Where are the electrons of the actinium atom?

The actinium atom has 89 electrons and a fixed nucleus, with H = Σᵢ(−½∇ᵢ² − 89/rᵢ) + W (continuum, nonrelativistic, atomic units), where W sums 1/rᵢⱼ over 3916 pairs. Let n count the electrons within R of the nucleus. Bound ⟨n⟩ in an exact ground state, of energy E, for R = 0.023, 0.077, 0.21, 0.59 and 4.5 bohr.

Bounds are rounded outwards (lower ones down, upper ones up). The gap and percentages come from the printed numbers.

The Hartree–Fock determinant [Rn] 6d² 7s ⁴F gives E ≤ −23722. So for any number t, a lower bound L on H + tn gives, in the ground state, t⟨n⟩ ≥ L − E ≥ L + 23722. Smearing the 89 electrons to Gaussians of width s lowers their repulsion, and their difference from a screening charge (charges q shaped like exp(−r²/a²)) has a positive Coulomb energy. Dropping that square gives Onsager's inequality W ≥ Σᵢu(rᵢ) − D, with u(r) = maxₛ[Σq erf(r/√(a² + s²))/r − 1/(√(2π)s)] and D = ΣΣqq′/√(π(a² + a′²)). That leaves independent electrons, whose lowest levels we add up. At t = 0, (q, a) = (4.1, 0.025), (15.9, 0.093), (38.7, 0.29), (28.4, 1) gives D ≤ 9223.41 (the unrounded sum of self-energies near 268, 1084, 2060, 322 and cross terms near 764, 615, 131, 2280, 507, 1191). At a few radii, with one term for each Gaussian and the smeared electron's self-energy last, adding the terms as rounded:

r | best s | u(r) | screened charge 89 − ru
0.01 | 0.012 | 160 + 191 + 150 + 32 − 33 = 500 | 84.0
0.03 | 0.017 | 115 + 184 + 150 + 32 − 23 = 458 | 75.3
0.1 | 0.036 | 40.9 + 134.2 + 143.8 + 31.9 − 11.1 = 339.7 | 55.0
0.3 | 0.085 | 13.7 + 53.0 + 108.3 + 31.0 − 4.7 = 201.3 | 28.6
1 | 0.31 | 4.10 + 15.90 + 38.67 + 23.38 − 1.29 = 80.76 | 8.2
3 | 1.2 | 1.37 + 5.30 + 12.89 + 9.40 − 0.33 = 28.63 | 3.1
10 | 4.2 | 0.410 + 1.589 + 3.867 + 2.837 − 0.095 = 8.608 | 2.9

Lower bounds on the filled levels of −½∇² − 89/r + u are 1s² −3475.57, 2s² −603.26, 2p⁶ −584.72, 3s² −151.58, 3p⁶ −142.15, 3d¹⁰ −124.17, 4s² −38.04, 4p⁶ −33.67, 4d¹⁰ −25.42, 4f¹⁴ −13.97, 5s² −8.49, 5p⁶ −6.78, 5d¹⁰ −3.79, 6s² −1.47, 6p⁶ −1.06, 6d³ −0.54, so E ≥ −14898.10 − 9223.41 ≥ −24122. That gap, 400 or 1.7% of the upper bound's size, gets divided by t, so t can't be small, while a large t distorts the atom.

The term tn is a barrier of radius R for t > 0, which bounds the count from below, and a well for t < 0, which bounds it from above. The screening is refitted each time. The table has the best t tried from a round series, and, if that gives information, a smaller and a larger one.

R | t | L | count
0.023 | 1000 | −22192 | ≥ 1.5
0.023 | 2000 | −20515 | ≥ 1.6
0.023 | 5000 | −17504 | ≥ 1.2
0.023 | −700 | −25635 | ≤ 2.8
0.023 | −1500 | −27561 | ≤ 2.6
0.023 | −3000 | −31974 | ≤ 2.8
0.077 | 150 | −22678 | ≥ 6.9
0.077 | 300 | −21366 | ≥ 7.8
0.077 | 700 | −18676 | ≥ 7.2
0.077 | −150 | −25710 | ≤ 13.3
0.077 | −300 | −27467 | ≤ 12.5
0.077 | −700 | −33126 | ≤ 13.5
0.21 | 70 | −22210 | ≥ 21.6
0.21 | 150 | −20315 | ≥ 22.7
0.21 | 300 | −17998 | ≥ 19.0
0.21 | −50 | −25637 | ≤ 38.3
0.21 | −100 | −27331 | ≤ 36.1
0.21 | −200 | −31263 | ≤ 37.8
0.59 | 20 | −22957 | ≥ 38.2
0.59 | 50 | −21488 | ≥ 44.6
0.59 | 100 | −19765 | ≥ 39.5
0.59 | −20 | −25373 | ≤ 82.6
0.59 | −50 | −27522 | ≤ 76.0
0.59 | −100 | −31725 | ≤ 80.1
4.5 | 20 | −22628 | ≥ 54.7
4.5 | 50 | −20839 | ≥ 57.6
4.5 | 100 | −18552 | ≥ 51.7
4.5 | −700 | −86422 | ≤ 89.6 (no information)

For the barrier of height 150 and radius 0.21, (q, a) = (3, 0.021), (9.8, 0.072), (41.5, 0.31), (32.7, 1) gives D ≤ 7616.47 and, per electron, the lower bounds 1s² −3388.12, 2s² −507.64, 2p⁶ −491.48, 3s² −98.62, 3p⁶ −85.05, 3d¹⁰ −57.48, 4s² −29.26, 4p⁶ −24.53, 4f¹⁴ −16.61, 4d¹⁰ −15.59, 5s² −6.94, 5p⁶ −5.27, 5d¹⁰ −2.47, 6s² −1.29, 6p⁶ −0.93, 5f³ −0.90, so H + tn ≥ −12697.94 − 7616.47 ≥ −20315. Hence ⟨n⟩ ≥ (−20315 + 23722)/150 ≥ 22.7. Keeping the screening of t = 0 would give only 20.6.

For the well of depth 100 and radius 0.21, (q, a) = (4.3, 0.026), (19, 0.1), (34.8, 0.24), (28.8, 0.9) gives D ≤ 10617.05 and, per electron, the lower bounds 1s² −3533.76, 2s² −664.18, 2p⁶ −644.60, 3s² −203.76, 3p⁶ −197.05, 3d¹⁰ −183.80, 4s² −37.46, 4p⁶ −32.89, 4f¹⁴ −28.45, 4d¹⁰ −25.38, 5s² −7.70, 5p⁶ −6.06, 5d¹⁰ −3.44, 6s² −1.36, 6p⁶ −1.01, 5f³ −0.79, so H + tn ≥ −16712.97 − 10617.05 ≥ −27331. Hence ⟨n⟩ ≤ (−27331 + 23722)/(−100) ≤ 36.1. Keeping the screening of t = 0 would give only 37.7.

Taking the best rows, and that the count lies between 0 and 89:

R | subshells with ⟨r⟩ < R | determinant's count | certified count | enclosed charge 89 − ⟨n⟩
0.023 | 1s | 2.0 | 1.6 to 2.6 | 86.4 to 87.4
0.077 | 1s 2s 2p | 10.0 | 7.8 to 12.5 | 76.5 to 81.2
0.21 | 1s 2s 2p 3s 3p 3d | 28.5 | 22.7 to 36.1 | 52.9 to 66.3
0.59 | 1s 2s 2p 3s 3p 3d 4s 4p 4d 4f | 59.9 | 44.6 to 76.0 | 13.0 to 44.4
4.5 | 1s 2s 2p 3s 3p 3d 4s 4p 4d 4f 5s 5p 5d 6s 6p 6d | 88.0 | 57.6 to 89.0 | 0.0 to 31.4

The intervals span 50%, 47%, 47%, 52% and 36% of the determinant's counts. On average at most 31.4 electrons lie beyond 4.5 bohr.